The transverse-field Ising model on a polyhedron of 10 triangles and 2 pentagons, at Γ = 1

With Pauli matrices on 10 sites, H = C − Γ Σ Xᵢ and C = Σ J ZᵢZⱼ over 20 bonds:
J = 2 on 1–9, 2–4
J = 1 on 1–10, 2–3, 3–4, 3–6, 4–5, 4–7, 5–6, 5–7, 6–8, 6–9, 7–8, 7–10, 8–9, 9–10
J = −1 on 1–2, 3–5, 6–7, 8–10
Bound the lowest energy E₀.

Bounds are rounded outwards (lower ones down, upper ones up), and the values g(b) are rounded down before they are summed. Errors come from the printed bounds.

C is least, −14, in 4 configurations, such as {1,2,6,7} down, which frustrates 3–4, 4–5, 8–9, 9–10. So −14 − 10×1 = −24 ≤ E₀ ≤ −14. Give each site half of its bonds' energy, of size at most ½Σ|J|. Xᵢ anticommutes with that, so E₀ ≥ −6×√(1² + 2²) − 4×√(1² + 2.5²) ≥ −24.187. That ignores frustration. Sharing out only 0.35C, and bounding the rest by C's minimum, E₀ ≥ −0.65×14 − 6×√(1² + 0.7²) − 4×√(1² + 0.875²) ≥ −21.740.

No off-diagonal element is positive, so E₀ ≥ min Hψ/ψ over configurations, for any ψ > 0 (Barta). Take ψ = r^(C/2) with r = 0.696. If flipping site i raises C by 2bᵢ, then Hψ/ψ = Σ g(bᵢ) with g(b) = −b/2 − 0.696ᵇ, which is at least −2.664 at b = 5, −2.235 at 4, −1.838 at 3, −1.485 at 2, −1.196 at 1, −1 at 0, −0.937 at −1, −1.065 at −2, −1.467 at −3, −2.262 at −4, −3.623 at −5. The worst configuration at each value of C:
C | configurations | down spins of the worst | Hψ/ψ
−14 | 4 | {1,2,6,7} | 2g(5) + 2g(4) + 4g(2) + 2g(1) ≥ −18.13
−12 | 8 | {1,2,4,6,7} | g(5) + 3g(4) + g(3) + 2g(2) + g(1) + g(0) + g(−1) ≥ −17.31
−10 | 28 | {1,4,6,7,9} | 3g(4) + 3g(3) + g(2) + g(0) + g(−1) + g(−2) ≥ −16.706
−8 | 52 | {4,6,7} | g(5) + g(4) + 2g(3) + 3g(2) + g(0) + g(−2) + g(−3) ≥ −16.562
−6 | 74 | {1,6,7} | 2g(5) + 4g(2) + g(1) + g(0) + g(−3) + g(−4) ≥ −17.193
−4 | 116 | {2,4,6,7} | g(5) + 2g(4) + g(3) + g(2) + g(0) + g(−1) + g(−2) + g(−3) + g(−4) ≥ −17.188
−2 | 162 | {2,3,5,8} | g(4) + 2g(3) + 2g(2) + g(1) + g(0) + g(−3) + 2g(−4) ≥ −17.068
0 | 152 | {2,3,5,7} | g(5) + 2g(2) + g(1) + 3g(0) + g(−1) + g(−4) + g(−5) ≥ −16.652
2 | 136 | {4,7} | g(3) + 2g(2) + g(1) + 3g(0) + g(−2) + 2g(−5) ≥ −17.315
4 | 128 | {1,6} | g(3) + g(2) + g(1) + 4g(0) + g(−4) + 2g(−5) ≥ −18.027
6 | 64 | {2,4,7} | 2g(2) + g(1) + 2g(0) + g(−1) + g(−2) + g(−4) + 2g(−5) ≥ −17.676
8 | 52 | {6} | g(3) + 3g(0) + 3g(−2) + g(−3) + 2g(−5) ≥ −16.746
10 | 42 | {2,3,4,5,7} | 4g(0) + 2g(−1) + 2g(−4) + 2g(−5) ≥ −17.644
12 | 4 | {2,3,4} | 3g(−1) + 4g(−2) + 2g(−4) + g(−5) ≥ −15.218
14 | 2 | {} | 6g(−2) + 2g(−3) + 2g(−5) ≥ −16.57
So Barta's bound is E₀ ≥ −18.13.

The eigenvector certifies −16.47338 ≤ E₀ ≤ −16.47337. It has mean X ≈ 0.49, and weight ≈ 0.45 on the 4 minima of C. Optimized Barta and Rayleigh bounds, with sizes counted after symmetry, and errors from that upper end relative to the 2.47337 that it gains below −14:
  log ψ ∝ C (1 parameter): −18.116 (66%) and −16.023 (18%)
  a weight per bond (11 parameters): −17.063 (24%) and −16.278 (7.9%)
  + ZᵢZⱼ at distance 2 (22 parameters, 0.2 s): −16.779 (12%) and −16.423 (2.0%)
  + all ZᵢZⱼ (25 parameters): −16.688 (8.7%) and −16.430 (1.8%)
  + any function of each bᵢ (36 parameters, 0.3 s): −16.595 (4.9%) and −16.461 (0.50%)
Minimizing ⟨H⟩ subject only to ⟨O†O⟩ ≥ 0 needs no enumeration. It gives −17.326 (34%; 80 moments) with O spanned by 1 and single Paulis, −17.158 (28%; 222 moments) with bond ZZ too and −16.510 (1.5%; 1706 moments, 3 s) with all bond strings.

The two simple lower bounds at other fields, each retuned, with wC shared out among the sites and the rest bounded by C's minimum:
Γ | w | anticommutation ≥ | r | Barta ≥ | E₀ ≤
0.25 | 0.1 | −15.94 | 0.52 | −14.59 | −14.15
3 | 1 | −37.26 | 0.853 | −33.76 | −32.19
10 | 1 | −102.42 | 0.9513 | −101.22 | −100.65